An organic radical with 10 nuclei, in a field

An electron spin 1/2 has H = 100 Sᶻ + Σ A S·I (model values, MHz) with 4 × ¹³C (I = 1/2, A = 15), 4 × ¹⁴N (I = 1, A = 6) and 2 × ¹⁹F (I = 1/2, A = −12). Bound the lowest energy E at M = Sᶻ + Σ Iᶻ = −11/2, 1/2 and 5/2.

Bounds are rounded outwards (lower ones down, upper ones up), and the pieces' minima and the coefficients in Hψ/ψ are rounded down. Gains and percentages come from the printed bounds.

A star of bonds has no sign problem, so by Perron–Frobenius each group's total spin K is maximal in the lowest state, K = (2, 4, 1). Give each a piece A S·K + βSᶻ − μm, with m = Sᶻ + Kᶻ. These sum to H − μM if Σβ = 100 + 2μ, and then E ≥ μM + the sum of their minima. Their lower Breit–Rabi levels are −A/4 − μm − ½√(A²(K+½)² + 2Aβm + β²), or AK/2 ± β/2 − μm in the stretched states m = ±(K+½). With μ = 0, β = (69, 31, 0) gives E ≥ −51.897 − 28.850 − 6.000 = −86.747 at every M.

Barta's bound is E ≥ min Hψ/ψ for any ψ > 0, with the off-diagonal elements made negative. View a group as 2K qubits with n up, and take ψ = Π zⁿ. To the diagonal energy, flip-flops add −Σ|A|z(2K − n)/2 with the electron up, and −Σ|A|n/(2z) with it down.

M = −11/2. The basis state Sᶻ = −1/2, Kᶻ = (0, −4, −1) gives E ≤ −(100 − 6×4 + 12×1)/2 = −44. With μ = −8.15 the minima are:
  A = 15, β = 68.7, at m = −3/2: −3.75 − 12.225 − ½√(37.5² − 3091.5 + 68.7²) ≥ −43.518
  A = 6, β = 30, at m = −9/2 (stretched): 12 − 15 − 36.675 ≥ −39.675
  A = −12, β = −15, at m = −3/2 (stretched): −6 + 7.5 − 12.225 ≥ −10.725
So E ≥ −43.518 − 39.675 − 10.725 + 44.825 = −49.093. With z = (2.1, 0.372, 0.352), Hψ/ψ is at least:
  electron up, Σn = 1: −47.152 + 23.25n₁ + 4.116n₂ − 3.888n₃, least at (0, 0, 1): −51.04
  electron down, Σn = 2: −29 − 11.072n₁ − 11.065n₂ − 11.046n₃, least at (2, 0, 0): −51.144
So E ≥ −51.144 by Barta. Diagonalizing 9 states certifies [−48.9167, −48.9166], with ⟨Kᶻ⟩ ≈ (−0.21, −3.87, −0.98).

M = 1/2. The basis state Sᶻ = −1/2, Kᶻ = (2, 0, −1) gives E ≤ −(100 + 15×2 + 12×1)/2 = −71. With μ = −3 the minima are:
  A = 15, β = 41, at m = 3/2: −3.75 + 4.5 − ½√(37.5² + 1845 + 41²) ≥ −34.365
  A = 6, β = 60, at m = −3/2: −1.5 − 4.5 − ½√(27² − 1080 + 60²) ≥ −34.500
  A = −12, β = −7, at m = −3/2 (stretched): −6 + 3.5 − 4.5 ≥ −7.000
So E ≥ −34.365 − 34.500 − 7.000 − 1.5 = −77.365. With z = (2.9, 3.3, 1), Hψ/ψ is at least:
  electron up, Σn = 7: −149.2 + 29.25n₁ + 12.9n₂, least at (0, 5, 2): −84.7
  electron down, Σn = 8: −29 − 10.087n₁ − 3.91n₂, least at (4, 4, 0): −84.988
So E ≥ −84.988 by Barta. Diagonalizing 30 states certifies [−74.682, −74.681], with ⟨Kᶻ⟩ ≈ (1.81, 0.13, −0.97).

M = 5/2. The basis state Sᶻ = −1/2, Kᶻ = (2, 2, −1) gives E ≤ −(100 + 15×2 + 6×2 + 12×1)/2 = −77. With μ = −2.4 the minima are:
  A = 15, β = 49, at m = 3/2: −3.75 + 3.6 − ½√(37.5² + 2205 + 49²) ≥ −38.920
  A = 6, β = 52, at m = 3/2: −1.5 + 3.6 − ½√(27² + 936 + 52²) ≥ −30.950
  A = −12, β = −5.8, at m = −3/2 (stretched): −6 + 2.9 − 3.6 ≥ −6.700
So E ≥ −38.920 − 30.950 − 6.700 − 6 = −82.57. With z = (3.38, 8.27, 1), Hψ/ψ is at least:
  electron up, Σn = 9: −282.88 + 32.85n₁ + 27.81n₂, least at (0, 7, 2): −88.21
  electron down, Σn = 10: −29 − 9.719n₁ − 3.363n₂, least at (4, 6, 0): −88.054
So E ≥ −88.21 by Barta. Diagonalizing 26 states certifies [−80.033, −80.032], with ⟨Kᶻ⟩ ≈ (1.90, 2.06, −0.98).

Each bound's distance from the upper end of E's enclosure, relative to that end's gain below the basis state. The last two bounds optimize a log ψ that is quadratic in the n's:
M | gain | pieces | Barta | quadratic, lower | quadratic, upper
−11/2 | 4.9166 | 3.6% | 45% | −48.9167 (<0.01%) | −48.9166 (<0.01%)
1/2 | 3.681 | 73% | 280% | −75.61 (25%) | −74.660 (0.57%)
5/2 | 3.032 | 84% | 270% | −80.68 (21%) | −80.022 (0.33%)